The two lowest ²Pᵉ levels of Fe²³⁺, by Lehmann's method

Fe²³⁺ has three electrons around a clamped point nucleus of charge Z = 26. In the continuum, H = Σᵢ(pᵢ²/2 − 26/rᵢ) + Σᵢ<ⱼ 1/rᵢⱼ hartree. The sector ²Pᵉ has spin 1/2, L = 1 and even parity, with multiplets at E₁ ≤ E₂ ≤ …. Enclose E₁ and E₂.

Bounds and ranges are rounded outwards (lower ends down, upper ends up), with c and η rounded up. Gaps and the last table's ranges come from the printed numbers.

For a large nuclear charge Z, first-order perturbation theory gives:
order as Z → ∞ | configuration | energy | at Z = 26
1 | 1s2p² | −(3/4)Z² + 0.6667Z | −489.67
2 | 1s2p3p | −(49/72)Z² + 0.4190Z | −449.16
3 | 1s2p3p | −(49/72)Z² + 0.4618Z | −448.05

Lehmann's method needs a proved count of the ²Pᵉ levels below some ρ. Bazley's inequality 1/r₁₂ ≥ P(P r₁₂ P)⁻¹P gives solvable Hamiltonians below H, where P projects on pairs from a set of hydrogenic and compact Slater-type orbitals. All omitted orbitals of each l are lowered to the first of them (marked ≥) and feel no repulsion, so the lowest state that uses one is infinitely degenerate, and caps every bound.
orbitals | states | cap (core + omitted orbitals) | E₁ ≥ | E₂ ≥ | E₃ ≥
no repulsion | – | – | −507 | −460.056 | −460.056
1s, 2p–3p | 4 | ³P° + ≥4p at −438.602 | −492.766 | −450.947 | −450.532
1s, 2p–3p + 2 compact | 18 | ³P° + ≥4p at −438.049 | −491.262 | −449.969 | −449.311
1s, 2p–3p + 5 compact | 84 | ³P° + ≥4p at −437.901 | −490.607 | −449.663 | −448.859
1s, 2p–3p + 14 compact | 717 | ³P° + ≥4p at −437.855 | −490.364 | −449.465 | −448.559
1s, 2p–4p + 25 compact | 3831 | ³P° + ≥5p at −430.237 | −490.278 | −449.421 | −448.480

From above, 450 Gaussians exp(−Σ aᵢⱼ rᵢ·rⱼ) times one component of u × v, with u and v linear in the rᵢ, projected on ²Pᵉ, give E₁ ≤ −490.13834 and E₂ ≤ −449.3875. E₁ and E₂ are at least 40 apart; E₂ and E₃ are at least 0.90 apart. So exactly two levels lie below ρ = −448.480.

If (H − x)(H − ρ)/(H + c) is negative on a j-dimensional trial space, with H + c > 0, at least j levels lie between x and ρ. For normalized Ritz vectors ψᵢ with values Uᵢ, the inverse is needed only on Rᵢ = (H − Uᵢ)ψᵢ, and only from above (Goerisch). Split H into kinetic and potential energy, T + V. In this sector H ≥ −490.278, so a dilation gives 0.77T + V ≥ −490.278/0.77. Hence H + c ≥ 0.23(T + 40) for c = 646 ≥ 0.23 × 40 + 490.278/0.77. Heat kernels then give a matrix η ≥ ⟨Rᵢ,(T + 40)⁻¹Rⱼ⟩. As (ρ + c)/0.23 ≤ 859, level i loses about 859ηᵢᵢ/(ρ − Uᵢ) while that is well below the spacings. Otherwise a higher vector's loss can drag down the levels beneath it. The proved bounds solve the whole 2×2 problem, in ball arithmetic.
10 Gaussians (0.5 s): U = −485.405, −446.499. The last isn't below ρ, so this count gives no lower bound.
30 Gaussians (2.2 s):
  U₁ = −489.900, ‖R₁‖² = 31800, η₁₁ = 0.213, proved E₁ ≥ −568.8
  U₂ = −449.088, ‖R₂‖² = 29500, η₂₂ = 0.216, proved E₂ ≥ −494.2
80 Gaussians (6.3 s):
  U₁ = −490.125, ‖R₁‖² = 9950, loss ≈ 859 × 0.0130/41.6 = 0.27, proved E₁ ≥ −490.394
  U₂ = −449.372, ‖R₂‖² = 11800, loss ≈ 859 × 0.0162/0.892 = 16, proved E₂ ≥ −463.8
200 Gaussians (23 s):
  U₁ = −490.1379, ‖R₁‖² = 2620, loss ≈ 859 × 4.99×10⁻⁴/41.7 = 0.010, proved E₁ ≥ −490.1483
  U₂ = −449.387, ‖R₂‖² = 2910, loss ≈ 859 × 5.81×10⁻⁴/0.907 = 0.55, proved E₂ ≥ −449.936
450 Gaussians (84 s):
  U₁ = −490.13834, ‖R₁‖² = 543, loss ≈ 859 × 8.56×10⁻⁵/41.7 = 0.0018, proved E₁ ≥ −490.14012
  U₂ = −449.3875, ‖R₂‖² = 479, loss ≈ 859 × 9.17×10⁻⁵/0.908 = 0.087, proved E₂ ≥ −449.4742

Lower bounds with 450 Gaussians, and gaps relative to binding energies of about 73.4 and 32.7:
method | E₁ | E₂
comparison Hamiltonian | −490.278 (0.19%) | −449.421 (0.10%)
Lehmann without the weight 1/(H + c) | −977 (663%) | −503.1 (164%)
one vector, ρ = the next comparison level | −490.14015 (0.0025%) | −449.4742 (0.27%)
one vector, ρ = the bound just proved for the level above | −490.14016 (0.0025%) | −449.4742 (0.27%)
both vectors together | −490.14012 (0.0024%) | −449.4742 (0.27%)
For E₁, moving ρ from −449.421 to −448.480 by including the higher vector hardly changes the gap.

A core with L = 0 and even parity can't couple with a free electron to Pᵉ. The ²Pᵉ continuum starts at the lowest ³P° level of Fe²⁴⁺, which a separate calculation puts in [−416.7051, −416.7047]. The best enclosures follow, with each binding energy also written as 288/ν². The last two columns are the trial states', and uncertified.
i | Eᵢ | Eᵢ − E₁ | binding | ν | ⟨Σrᵢ⟩ | repulsion
1 | [−490.14012, −490.13834] | 0 | [73.4332, 73.4355] | [1.980355, 1.980387] | 0.464 | 16.39
2 | [−449.421, −449.3875] | [40.717, 40.753] | [32.682, 32.717] | [2.9669, 2.9686] | 0.767 | 10.44